Gap of a deformed AKLT model on a decorated honeycomb lattice

Put a spin 3/2 on each vertex of degree 3 of the honeycomb lattice (the hubs), and 4 spins 1 along each edge. Ω is the valence-bond state with one spin-½ singlet on each bond, and with its amplitudes multiplied by √6/3 for each spin 1 in the state Sᶻ = 0. H sums, over neighbouring pairs, the projector on their states that never occur in Ω, which is its unique ground state. Bound the gap Δ on all large tori.

All bounds and ranges are rounded outwards (lower limits down, upper ones up). The percentage width comes from the printed bounds.

A star is a hub with ℓ sites on each leg. Its zero-energy states are labelled by a free spin ½ at the end of each leg. Their Gram matrix is the hub's symmetrizer, with each site multiplying its leg's σᶻ by −1/2 and σˣ, σʸ by −1/4. Normalized to mean 1, it has the eigenvalues
ℓ = 1: 7/8 (×4), 1 (×2), 5/4 (×2)
ℓ = 2: 125/128 (×4), 63/64 (×2), 17/16 (×2)

Neighbouring stars share 2ℓ − 4 sites. Let δ be the cosine of the least nonzero angle between their zero-energy spaces, which such Gram matrices determine. The projectors P on the stars' excited states obey {P,P′} ≥ −δ(P + P′), and other pairs commute. So ΣP has a gap of at least 1 − 3δ:
ℓ | shared sites b | (1/2)ᵇ, for comparison | δ ≤ | 1 − 3δ ≥ | seconds, including any work on the star's gap below
3 | 2 | 0.250 | 0.251 | 0.247 | 0.2
4 | 4 | 0.0625 | 0.0626 | 0.812 | 0.1

The star with ℓ = 1 can be diagonalized. Its lowest sectors:
Sᶻ | states | zero modes | next level ≥
1/2 | 22 | 3 | 0.3736
3/2 | 17 | 1 | 0.2985
5/2 | 10 | 0 | 0.1873
7/2 | 4 | 0 | 0.9999
Longer legs are glued on one at a time, each sharing one site with the star. Parts with gaps e and e′, whose zero-energy spaces meet at cosine d, have a joint gap of at least [e + e′ − √((e − e′)² + 4ee′d²)]/2. A star's terms add up to at least eP, and no bond lies in more than two stars, so H ≥ (e/2)ΣP.
For ℓ = 3, a leg has e′ ≥ 0.4999. The steps have d ≤ 0.509, 0.497, 0.49 and leave e ≥ 0.122, 0.0856, 0.0621. So Δ ≥ 0.0621 × 0.247/2 ≥ 0.00766.
For ℓ = 4, a leg has e′ ≥ 0.3873. The steps have d ≤ 0.512, 0.497, 0.498 and leave e ≥ 0.116, 0.0798, 0.0566. So Δ ≥ 0.0566 × 0.812/2 ≥ 0.0229.

Upper bound. Act on Ω with Σ(−1)ⁱuᵢOᵢ over the spins 1 of one edge, which by symmetry gives a state orthogonal to it. On that edge and its two hubs, Ω is an unknown mixture within 9 zero-energy states, so the trial energy lies between the extreme eigenvalues of a problem of that size:
O | u | trial energy
Sᶻ | 1, 1, 1, 1 | 0.228 to 0.297
Sᶻ | 5, 4, 4, 5 | 0.224 to 0.298
S⁺ | 1, 1, 1, 1 | 0.499 to 0.559
S⁺ | 5, 4, 4, 5 | 0.495 to 0.562

So the model is gapped, with 0.0229 ≤ Δ ≤ 0.297, a width of 92% of the upper bound.